The Hartree–Fock weight in phenalenone, from energy moments

Phenalenone, C₁₃H₈O, has the SMILES O=C1C=Cc2cccc3cccc1c23, whose order numbers its heavy atoms. It is held planar, with these (y, z) in Å: O1 (−0.09, 3.64), C2 (0.35, 2.49), C3 (1.79, 2.21), C4 (2.28, 0.94), C5 (1.41, −0.22), C6 (1.91, −1.51), C7 (1.04, −2.63), C8 (−0.33, −2.45), C9 (−0.89, −1.14), C10 (−2.29, −0.92), C11 (−2.80, 0.37), C12 (−1.93, 1.48), C13 (−0.55, 1.30), C14 (−0.01, −0.02). Hydrogens lie on the outer bisectors, with C–H = 1.09 Å. Ĥ is the Coulomb Hamiltonian of 8 of its 14 valence π electrons (86 electrons in all are frozen) in 8 orbitals: π₄² π₅² π₆² π₇² of Hartree–Fock (RHF) in 6-31G, and the lowest 4 of the 7 virtual π combinations closest to the STO-3G space. Its rounded integrals define a finite-basis problem, not the continuum one. Energies are in mEh, with totals counted from E(RHF) = −571.614 Eh. The Fock levels are π₄ −422 (21% on C8), π₅ −360 (21% on C3), π₆ −337 (21% on C9), π₇ −293, π₈ 87, π₉ 195 (24% on C14), π₁₀ 222 (20% on C10) and π₁₁ 236. Percentages are uncertified weights of orbitals on atoms and, below, of vectors in excitations i → a of the RHF determinant (only the largest are listed).

ψ is the lowest of 1764 ¹A′ states (in Cs), with energy E₀. Bound w = |⟨Φ|ψ⟩|², for the RHF determinant Φ, from its Lanczos coefficients a_k (diagonal) and b_k, which encode its energy moments, and a sharp floor under the second level. Bounds are rounded outwards. Widths are taken from the printed bounds; other table entries, intermediate steps and diagnostics use unrounded values.

As exceptions, (V/D)², the share of the variance and the share of the slack come from the printed numbers.

The second ¹A′ level (69% π₇ → π₈), rounded down, is β = 184. A verified Cholesky factorization of Ĥ − β plus a rank-one term proves that only ψ lies below it (this step needs the whole matrix, and is not timed below). So w is Φ's whole weight below 184. These are the heaviest excitations in ψ, each with the norm V and mean energy D of its part of ĤΦ, and the first-order weight (V/D)² (all uncertified):
excitation | coupling V | energy D | (V/D)² | weight in ψ
π₇² → π₈² | 42 | 440 | 0.0091 | 0.012
π₆ π₇ → π₈ π₉ | 58 | 607 | 0.0091 | 0.0090
π₅ π₇ → π₈ π₁₀ | 48 | 689 | 0.0049 | 0.0088
π₄ π₇ → π₈ π₁₁ | 53 | 793 | 0.0045 | 0.0080
π₆² → π₉² | 59 | 653 | 0.0082 | 0.0070

Their V² make up 37% of the variance, b₁² = 192.57². With a₁ = 0, Cantelli's inequality gives w ≥ 184²/(184² + 192.57²) ≈ 0.477. Next, a₂ = 736.18, so the Ritz values are 368.09 ∓ √(368.09² + 192.57²) = −47.33 and 783.51. As E₀ is below the first, averaging (Ĥ − 783.51)² in Φ gives w ≤ (192.57² + 783.51²)/830.84² ≈ 0.944 (Gauss). For the other side, the pivots of the Lanczos matrix minus β start from d₁ = −184, with d₂ = 736.18 − 184 + 192.57²/184 = 753.7. Closing the chain with a* = β + b₂²/d₂ = 184 + 315.60²/753.7 = 316.2 makes β an eigenvalue, with the levels −68, 184 and 936.4 (Gauss–Radau) and the lowest eigenvector (1, −0.3534, 0.2903). No spectrum with these moments has less weight below β (Chebyshev–Markov–Stieltjes), so w ≥ 1/(1 + 0.3534² + 0.2903²) ≈ 0.827.

Repeating this for 9 steps (9 ms to find a_k and b_k), the lowest levels also enclose E₀ (Lehmann, Ritz). The last column uses the uncertified w = 0.91461:
k | a_k | b_k | d_k | a* | E₀ ≥ | E₀ ≤ | w ≥ | w ≤ | width/(1 − w)
1 | 0 | 193 | −184 | −18 | −201.6 | 0 | 0.477 | 1 | 6.1
2 | 736 | 316 | 754 | 316 | −68.1 | −47.3 | 0.827 | 0.944 | 1.4
3 | 1136 | 526 | 820 | 521 | −56.8 | −52.6 | 0.894 | 0.927 | 0.39
4 | 1281 | 652 | 760 | 744 | −55.1 | −53.8 | 0.908 | 0.920 | 0.14
5 | 1592 | 709 | 849 | 776 | −54.60 | −54.23 | 0.9125 | 0.9167 | 0.049
6 | 1569 | 733 | 793 | 863 | −54.49 | −54.36 | 0.9138 | 0.9155 | 0.020
7 | 1526 | 626 | 664 | 775 | −54.448 | −54.412 | 0.91434 | 0.91490 | 0.0066
8 | 1543 | 672 | 768 | 772 | −54.437 | −54.425 | 0.91452 | 0.91471 | 0.0022
9 | 1496 | 641 | 724 | 752 | −54.4331 | −54.4299 | 0.914579 | 0.914642 | 0.00074

At k = 3, 62% of the slack is in the lower bound, whose spectrum puts 0.051 at 184. The true second level has 0.0022, and the heaviest excited levels have 0.0098 at 248 (30% π₄ → π₈), 0.0038 at 428 (32% π₆ π₇ → π₈ π₉) and 0.0044 at 517 (15% π₅ π₇ → π₈ π₉), uncertified. Lowering β to 65 or −7 would leave w ≥ 0.830 or 0.557. Knowing E₀ = −54.43 would give Eckart's w ≥ 184/238.43 ≈ 0.771, and Gordon's w ≤ 1/(1 + (54.43/192.57)²) ≈ 0.927, and then [0.899, 0.918] at k = 2, [0.9116, 0.9156] at k = 3 and [0.9137, 0.9150] at k = 4.